LiH³⁺ at a bond length of 1, 4dδ state: a lower bound for an excited state, by cutting at its nodes

An electron moves around two fixed nuclei on the z axis: A, of charge 3, at z = −0.5, and B, of charge 1, at z = 0.5. Its distances are a from A and b from B. In atomic units, without the constant Coulomb energy between A and B,
  H = −∇²/2 + V, with V = −3/a − 1/b.
Use the prolate spheroidal coordinates λ = a + b and μ = a − b, and let p = λ² − μ², so that λ ≥ 1, −1 ≤ μ ≤ 1 and V = 4μ/p − 8λ/p. The eigenfunctions with angular momentum 2 about the axis can be taken to be (x + iy)² times a function of λ times a function of μ. E is the energy of the one with one node in λ and no nodes in μ, named here by its united-atom limit. Numerically, E ≈ −0.488050 (computed). The task is to prove E ≥ −0.4883 without a basis set.

With the factor (x + iy)² taken out, 0.5p(H + 0.4883) acts as the sum of
  L = −(λ² − 1)∂²/∂λ² − 6λ∂/∂λ + 0.24415λ² − 4λ and
  M = −(1 − μ²)∂²/∂μ² + 6μ∂/∂μ + 2μ − 0.24415μ².
Let F be L's eigenvalue with one node, and G be M's with no nodes. If −0.4883 is replaced by a higher energy, F + G falls, because p > 0, and it vanishes at E. So the claim is that F + G ≥ 0. Numerically F ≈ 0.13694 and G ≈ −0.13095, so the two lower bounds can afford to lose 0.00599 between them.

To bound an eigenvalue with n nodes, cut the range at any n points. Vanishing there is n conditions, so by the min–max principle the eigenvalue is at least the lowest of the pieces' own lowest eigenvalues, for functions that vanish at the cuts. Nothing is lost if the cuts are at the true nodes. By Barta's inequality, a piece's lowest eigenvalue is at least the infimum of w = Lφ/φ, or Mφ/φ, for any smooth φ that is positive inside it. Take φ to be exp(−S) times a factor that vanishes at the cuts, with separate coefficients in S on each piece. Each round works on one variable, and first tries moving its cuts, if any are free to move. If there are none, or that wins back too little of the loss, it adds a term instead. The terms to try are drawn at random from a short list, with some constants sized from the computed mean of λ on its outermost piece. They are judged by the total over the pieces, since moving the cuts can share out a gain. Optimized values are only computed. The losses come from the printed numbers, as does the final percentage, which is rounded up.

A hydrogen-like 4d orbital with this energy has its radial node at r ≈ 3.04. At that distance from the axis in the midplane, λ = √(1 + 4r²), so first cut at λ = 6.2. With only λ in S, some piece has no bound (computed), so include ln(λ) too.
On 1 ≤ λ ≤ 6.2, with φ = (6.2 − λ) exp(−αλ − β ln(λ)),
  w = −β(λ² − 1)/λ² + 6β + (6α − 4)λ + 0.24415λ² − 2β(λ² − 1)/(λ(6.2 − λ)) − 2α(λ² − 1)/(6.2 − λ) + 6λ/(6.2 − λ) − (β/λ + α)²(λ² − 1).
The best choice is α ≈ 0.497 and β ≈ −0.015, for which inf w ≈ 0.29.
On λ ≥ 6.2, with φ = (λ − 6.2) exp(−αλ − β ln(λ)),
  w = −β(λ² − 1)/λ² + 6β + (6α − 4)λ + 0.24415λ² + 2β(λ² − 1)/(λ(λ − 6.2)) + 2α(λ² − 1)/(λ − 6.2) − 6λ/(λ − 6.2) − (β/λ + α)²(λ² − 1).
The best choice is α ≈ 0.487 and β ≈ 0.062, for which inf w ≈ −0.25.

μ needs no cut.
On −1 ≤ μ ≤ 1, with φ = exp(−αμ),
  w = −α²(1 − μ²) + (2 − 6α)μ − 0.24415μ².
The best choice is α ≈ 0.3333, for which inf w ≈ −0.244.

Round 1. The bounds lose 0.39 on F and 0.11 on G, so work on F. The lowest piece is λ ≥ 6.2. A piece's level rises as it shrinks, so adjust the cut numerically, towards equal bounds. Rounded, the new cut is at λ = 6.3173, and inf w on the pieces is 0.1315 and 0.1313.

Round 2. The bounds lose 0.0056 on F and 0.11 on G, so work on G. The best S is about 0.3333μ, for which w is −0.22, −0.14, −0.11, −0.13 and −0.20 at μ = −0.9, −0.5, 0, 0.4 and 0.8. Try another term in S:
  term | inf w
  1/(2 − μ) | −0.14346
  μ⁶ | −0.17191
  μ² | −0.13262
  1/(2 + μ) | −0.15122
Keep μ², so that S = αμ + βμ².

Round 3. The bounds lose 0.0056 on F and 0.0017 on G, so work on F. An attempt to move the cut gains little. The piece whose bound is furthest below its own computed level is 1 ≤ λ ≤ 6.3173, where the best S is about 0.49092λ − 0.0311 ln(λ), for which w is 0.1436, 0.1417, 0.1316, 0.1418 and 0.2825 at λ = 1.3, 2.4, 3.7, 4.8 and 5.9. Try another term in S:
  term | inf w on each piece
  λ³ | 0.1346, 0.1313
  ln(10 + λ) | 0.1364, 0.1322
  ln(1 + λ) | 0.1382, 0.1328
On the unbounded piece, λ² or λ³ would send w to −∞, so neither is ever used there, and the last entry in such a row is just the old bound.
Keep ln(1 + λ), which has the highest total, so that S = αλ + β ln(λ) + γ ln(1 + λ).

Round 4. The bounds lose 0.0041 on F and 0.0017 on G, so work on F. The lowest piece is λ ≥ 6.3173. A piece's level rises as it shrinks, so adjust the cut numerically, towards equal bounds. Rounded, the new cut is at λ = 6.31854, and inf w on the pieces is 0.13652 and 0.13654.

The bounds are now about 0.13652 and −0.13262, whose sum is safely positive. So it is enough to prove F ≥ 0.135 and G ≥ −0.135. On each piece, try subsets of the terms, and keep the fewest that leave room for rounding. Round their coefficients one at a time, optimizing the rest again. With these rounded coefficients, each piece's inequality is one for a polynomial on an interval, and is proved by Bernstein subdivision:
  1 ≤ λ ≤ 6.31854: φ = (6.31854 − λ) exp(−S) with S = 0.4946λ − 0.014 ln(λ) − 0.04 ln(1 + λ) gives w ≥ 0.135
  λ ≥ 6.31854: φ = (λ − 6.31854) exp(−S) with S = 0.49404λ − 0.027 ln(λ) − 0.02 ln(1 + λ) gives w ≥ 0.135
  −1 ≤ μ ≤ 1: φ = exp(−S) with S = 0.335μ − 0.01μ² gives w ≥ −0.135
Hence F + G ≥ 0, and E ≥ −0.4883, which is within 0.052% of the computed E.